Density-matrix bounds for BCl₂⁺ as the B–Cl1 bond stretches, (8e, 8o)

The model geometry is linear, with these bond lengths in Å: each B–Cl 1.62. From there B–Cl1 is set to r = 1.4, 1.62, 1.9, 2.3, 2.8, 3.2 and 4 Å, the pieces moving rigidly. At each point H is the Coulomb Hamiltonian of 8 electrons in the 8 natural orbitals of a ¹A₁ CASSCF/def2-SVP solution, with 15 inner orbitals (9 a₁, 3 b₁, 3 b₂) kept full. This finite model is defined by its integrals in double precision, and its lower bounds say nothing about the continuum.

Orbitals at 1.62 Å (C2v labels; main atomic weights; outer means beyond the valence shells):
1 (a₁): σ(B–Cl1); Cl1 3p 68%, B 2s 14%
2 (b₁), 3 (b₂): π(B–Cl2); Cl2 3p 86%, B 2p 13%
4 (a₁): σ(B–Cl2); Cl2 3p 68%, Cl2 3s 11%
5 (a₁): partly outer σ
6 (b₁), 7 (b₂): partly outer π
8 (a₁): σ*(B–Cl1); Cl1 3p 28%, B 2p 21%, B 2s 18%, non-valence 23%

E(r) is H's lowest singlet eigenvalue, in millihartree (mEh) from −943.127 hartree. The correlation energy will mean its depth below the restricted Hartree–Fock solution of H that is reached from Φ, the closed-shell determinant of these orbitals with most weight in that state. How do the lower bounds hold up along this path, and do MP2 or coupled cluster fall below them?

Energy bounds are rounded outwards (lower ones down, upper ones up), and MP2, CCSD and CCSD(T) energies towards E. The bounds' gaps, and the percentages that follow, come from the printed numbers.

⟨H⟩ is linear in the one- and two-electron density matrices (the moments), so its minimum under conditions that every state obeys is a lower bound, here certified in interval arithmetic. The minimizing moments are called the optimum. With annihilators a, occupations n = a†a and their total N, ⟨B†B⟩ ≥ 0 for any linear combination B of monomials aa (D), a†a† (Q) or a†a (G). For aaa (T1) or a†aa (T2), the three-electron terms cancel in ⟨B†B + BB†⟩ ≥ 0. The moments are spin-invariant, and obey the sum rules ⟨X(N − 8)⟩ = ⟨XS_z⟩ = 0 for X = 1 or a†a.

Full CI gives the trial state Ψ (¹A₁), which is numerically exact, so the gaps below are the lower bounds' own slack.
r | natural occupations | weight of Φ | correlation energy | E ≤
1.4 Å | 1.99 1.98 1.98 1.97 0.02 0.02 0.02 0.01 | 0.96 | 68.7 | −16.441
1.62 Å | 1.99 1.98 1.98 1.97 0.02 0.02 0.02 0.01 | 0.96 | 74.0 | −74.244
1.9 Å | 1.98 1.98 1.97 1.97 0.03 0.03 0.03 0.02 | 0.95 | 84.6 | −46.836
2.3 Å | 1.98 1.98 1.97 1.89 0.11 0.03 0.03 0.02 | 0.91 | 106 | 21.745
2.8 Å | 1.97 1.97 1.97 1.67 0.33 0.03 0.03 0.02 | 0.80 | 141 | 77.652
3.2 Å | 1.97 1.97 1.97 1.44 0.56 0.03 0.03 0.02 | 0.69 | 175 | 97.062
4 Å | 1.97 1.97 1.97 1.14 0.87 0.03 0.03 0.02 | 0.54 | 230 | 106.207

Lower bounds, with each gap as a share of the correlation energy:
r | DQ | DQG | DQG+T1 | DQG+T1+T2
1.4 Å | −319 (440%) | −22.38 (8.6%) | −17.500 (1.5%) | −16.571 (0.19%)
1.62 Å | −442 (497%) | −81.03 (9.2%) | −75.599 (1.8%) | −74.406 (0.22%)
1.9 Å | −481 (513%) | −54.74 (9.3%) | −48.676 (2.2%) | −47.043 (0.24%)
2.3 Å | −506 (498%) | 12.25 (9.0%) | 19.10 (2.5%) | 21.469 (0.26%)
2.8 Å | −555 (449%) | 66.87 (7.6%) | 74.25 (2.4%) | 77.297 (0.25%)
3.2 Å | −566 (379%) | 85.87 (6.4%) | 93.44 (2.1%) | 96.666 (0.23%)
4 Å | −572 (295%) | 94.83 (4.9%) | 102.61 (1.6%) | 105.751 (0.20%)
mean seconds | 0.2 | 0.3 | 0.7 | 3.8

Next is the DQG optimum, uncertified. An eigenvalue is the least value of a condition's mean square over B with coefficients of norm 1 (– if above −10⁻⁵).
r | DQG gap | largest difference from Ψ's occupations | T1 eigenvalue | T2 eigenvalue | gap closed by T1
1.4 Å | 5.939 | 0.0053 | −0.0060 | −0.0085 | 82%
1.62 Å | 6.786 | 0.0058 | −0.0066 | −0.0093 | 80%
1.9 Å | 7.904 | 0.0063 | −0.0072 | −0.010 | 77%
2.3 Å | 9.495 | 0.0075 | −0.0081 | −0.011 | 72%
2.8 Å | 10.782 | 0.0088 | −0.0092 | −0.012 | 68%
3.2 Å | 11.192 | 0.0096 | −0.0094 | −0.013 | 68%
4 Å | 11.377 | 0.010 | −0.0095 | −0.013 | 68%

At 1.62 Å, Ψ has the leading weights |22220000⟩ 0.959, |21211100⟩ 0.0064, |22111010⟩ 0.0064 (digits are occupations of that point's natural orbitals, in order). The DQG optimum violates T2, for example on orbitals 2 [π(B–Cl2)], 4 [σ(B–Cl2)], 5 [partly outer σ] and 6 [partly outer π]. Take B₁ = a†₆↓a₆↑a₄↑ and B₂ = a†₅↓a₆↑a₂↑ (braces are anticommutators).
rounded mean of | Ψ | DQG
{B₁†, B₁} = n₄↑n₆↑(1−n₆↓) + (1−n₄↑)(1−n₆↑)n₆↓ = n₆↓ + n₄↑n₆↑ − n₄↑n₆↓ − n₆↑n₆↓ | 0.0059 | 0.0045
{B₂†, B₂} = n₂↑(1−n₅↓)n₆↑ + (1−n₂↑)n₅↓(1−n₆↑) | 0.0029 | −0.0003
{B₁†, B₂} = −[n₆↑ + (1−n₆↑)]a†₄↑a†₅↓a₆↓a₂↑ = −a†₄↑a†₅↓a₆↓a₂↑ | 0.0028 | 0.0044
The last column's −0.0003 for B₂ is already impossible, and the cross term makes it worse. For B = B₁ − B₂, ⟨B†B + BB†⟩ = 0.0045 − 0.0003 − 2×0.0044 = −0.0046, against 0.0032 in Ψ. Alone, this 2×2 block gives E ≥ −80.60, closing 6.3% of the gap.

That optimum also violates T1, for example on orbitals 2 [π(B–Cl2)], 4 [σ(B–Cl2)], 5 [partly outer σ] and 6 [partly outer π]. Take B₁ = a₅↑a₄↓a₂↑ and B₂ = a₆↑a₂↓a₂↑.
rounded mean of | Ψ | DQG
{B₁†, B₁} = n₂↑n₄↓n₅↑ + (1−n₂↑)(1−n₄↓)(1−n₅↑) = 1 − n₂↑ − n₄↓ − n₅↑ + n₂↑n₄↓ + n₂↑n₅↑ + n₄↓n₅↑ | 0.0074 | 0.0079
{B₂†, B₂} = n₂↑n₂↓n₆↑ + (1−n₂↑)(1−n₂↓)(1−n₆↑) | 0.0028 | −0.0005
{B₁†, B₂} = [n₂↑ + (1−n₂↑)]a†₄↓a†₅↑a₆↑a₂↓ = a†₄↓a†₅↑a₆↑a₂↓ | −0.0028 | −0.0044
The last column's −0.0005 for B₂ is already impossible, and the cross term makes it worse. For B = B₁ + 2B₂, ⟨B†B + BB†⟩ = 0.0079 − 4×0.0005 − 4×0.0044 = −0.0117, against 0.0074 in Ψ. Alone, this 2×2 block gives E ≥ −80.75, closing 4.1% of the gap.

At 4 Å, where the DQG gap is largest in mEh, Ψ has the leading weights |22220000⟩ 0.544, |22202000⟩ 0.414, |11220110⟩ 0.0039. The DQG optimum violates T2, for example on orbitals 1 [π(B–Cl2)], 4 [σ(B–Cl1)] and 5 [σ*(B–Cl1)]. For B = a†₁↓a₅↑a₄↑, {B†, B} = (1−n₁↓)n₄↑n₅↑ + n₁↓(1−n₄↑)(1−n₅↑) = n₁↓ − n₁↓n₄↑ − n₁↓n₅↑ + n₄↑n₅↑ has the mean 0.001 in Ψ, but −0.003 in that optimum. Alone, this inequality gives E ≥ 95.01, closing 1.6% of the gap.

That optimum also violates T1, for example on orbitals 1 [π(B–Cl2)] and 6 [π*(B–Cl2)]. For B = a₆↑a₁↓a₁↑, {B†, B} = n₁↑n₁↓n₆↑ + (1−n₁↑)(1−n₁↓)(1−n₆↑) = 1 − n₁↑ − n₁↓ − n₆↑ + n₁↑n₁↓ + n₁↑n₆↑ + n₁↓n₆↑ has the mean 0.003 in Ψ, but −0.002 in that optimum. Alone, this inequality gives E ≥ 94.94, closing 1.0% of the gap.

MP2, CCSD (iterated from the CISD amplitudes) and CCSD(T) are floating-point values for the same H, on the restricted Hartree–Fock solution that Φ relaxes to. A value below a lower bound is marked with the first rung that shows it. Unmarked values lie above E.
r | HOMO–LUMO gap (hartree) | MP2 | CCSD | CCSD(T)
1.4 Å | 0.98 | −7.6 | −16.19 | −16.250
1.62 Å | 0.92 | −65.4 | −73.85 | −74.01
1.9 Å | 0.78 | −35.3 | −46.22 | −46.56
2.3 Å | 0.56 | 42.3 | 22.72 | 22.07
2.8 Å | 0.37 | 117.0 | 79.21 | 77.87
3.2 Å | 0.28 | 153.3 | 99.1 | 96.58 < DQG+T1+T2
4 Å | 0.18 | 173.8 | 108.6 | 101.6 < DQG+T1
CCSD(T) is below this H's exact energy at 3.2 Å and 4 Å, at 4 Å by at least 105.751 − 101.6 = 4.151 mEh (1.8% of the correlation energy).

One point's lower bound and another's upper bound enclose E(4 Å) − E(1.62 Å), which the trial energies put at 180.451.
conditions | at least | at most | width over that
DQG | 94.83 − (−74.244) = 169.074 | 106.207 − (−81.03) = 187.237 | 10%
DQG+T1 | 102.61 − (−74.244) = 176.854 | 106.207 − (−75.599) = 181.806 | 2.7%
DQG+T1+T2 | 105.751 − (−74.244) = 179.995 | 106.207 − (−74.406) = 180.613 | 0.34%
DQG proves that 1.62 Å is the lowest of these points in this orbital space, whereas DQ cannot rule out 1.4 Å, 1.9 Å, 2.3 Å, 2.8 Å, 3.2 Å or 4 Å.